A spin-3 Bose gas with collision energies 0, 5, 7, 3: bounds for all particle numbers

N bosons of spin f = 3 share one spatial mode, so each has 7 states. With n_F the number of pairs of total spin F = 0, 2, 4, 6,
H = 5 n₂ + 7 n₄ + 3 n₆.
Bound the ground-state energy E_N for every N, and the energy per pair e = lim 2E_N/N².

After allowing for any numerical error, bounds are rounded outwards (lower ones down, upper ones up). Gaps and percentages come from the printed numbers.

The energy per pair is linear in the fractions x_F of pairs with each F, and any condensate bounds it from above. In one Zeeman state the x_F are squared Clebsch–Gordan coefficients, and the energies are about 3 for |3⟩, 4.818 for |2⟩, 4.610 for |1⟩ and 3.887 for |0⟩. The lowest has x = (0, 0, 0, 1). Among all superpositions of two Zeeman states, the following have the two lowest interior minima. The state √p |1⟩ + √(1 − p) |−1⟩ has (355/77) p² + (355/77) (1 − p)² + (404/77) p(1 − p), which is 557/154 ≤ 3.617 at p = 1/2. The state √p |1⟩ + √(1 − p) |0⟩ has (355/77) p² + (898/231) (1 − p)² + (1790/231) p(1 − p), which is 155345/39963 ≤ 3.888 at p = 3/173. A search over all 7 amplitudes finds nothing below the best of these, so e ≤ 3.000, with x ≈ (0, 0, 0, 1.000).

For k = 1, …, 6, the rank-k multipole's square, N + 2 Σ R_k(F) n_F with the 6j symbol R_k(F) = 7{3 3 F; 3 3 k}, isn't negative. So G_k = Σ R_k(F) x_F ≥ −1/(N − 1), which tends to 0. Minimizing over the x_F under such conditions bounds e from below. Start from e ≥ 0 at x₀ = 1, and each time impose the violated one that gains most.
1. G₅ = (−132 x₀ + 55 x₂ + 34 x₄ + x₆)/132 is −1 there. Imposing G₅ ≥ 0 gives e ≥ 2.977, at x₀ = 1/133 and x₆ = 132/133. In its place, G₃ (which was −1.0) would give 2.571 and G₁ (which was −1.0) would give 1.714.
All 6 now hold. As Σ x_F = 1,
5 x₂ + 7 x₄ + 3 x₆ = 396/133 + (396/133) G₅ + (104/133) x₂ + (433/133) x₄,
so for every N, (396/133) N(N − 1) − (396/133) N ≤ 2E_N ≤ 3 N(N − 1).

Unrounded, the best condensate has G₁ ≈ 0.75, G₂ ≈ 0.42, G₃ ≈ 0.17, G₄ ≈ 0.045, G₅ ≈ 0.0076, G₆ ≈ 0.00058. Its excess of 0.023 over 2.977 comes from the certificate's terms (multiplier times value in the unrounded state), led by (396/133)·0.00758 for G₅ (98%). The other 2% is rounding.

Any q of the bosons have at least the q-particle ground energy, so that energy per pair also bounds e. It can be taken for the plain H, or after subtracting the best multiples of the G_k.
q | levels | e ≥, plain | e ≥, with G_k | gap | time
2 | 4 | 0.000 | 2.977 | 1.5% | <1 ms
3 | 8 | 2.455 | 2.985 | 0.98% | 50 ms
4 | 18 | 2.455 | 2.985 | 0.98% | 80 ms
6 | 58 | 2.900 | 2.995 | 0.33% | 90 ms
8 | 151 | 2.999 | 2.999 | 0.065% | 50 ms
12 | 676 | 2.999 | 2.999 | 0.065% | 0.4 s
Gaps are shares of 127/28 − 3.000, the gain over the mean pair energy. So 2.999 ≤ e ≤ 3.000, with the lower bound from the row q = 8, whose own certificate isn't printed.

At finite N, the bounds on E_N are:
N | ≥ (same certificate) | ≥ (linear program at this N) | ≤ (diagonalization) | ≤ (condensate)
8 | 71.4 | 71.4 | 84.0 | 84.0
9 | 93.7 | 93.7 | 108.0 | 108.0
12 | 178.6 | 178.6 | 198.0 | 198.0
16 | 333.4 | 333.4 | 360.0 | 360.0
24 | 786.0 | 786.0 | 828.0 | 828.0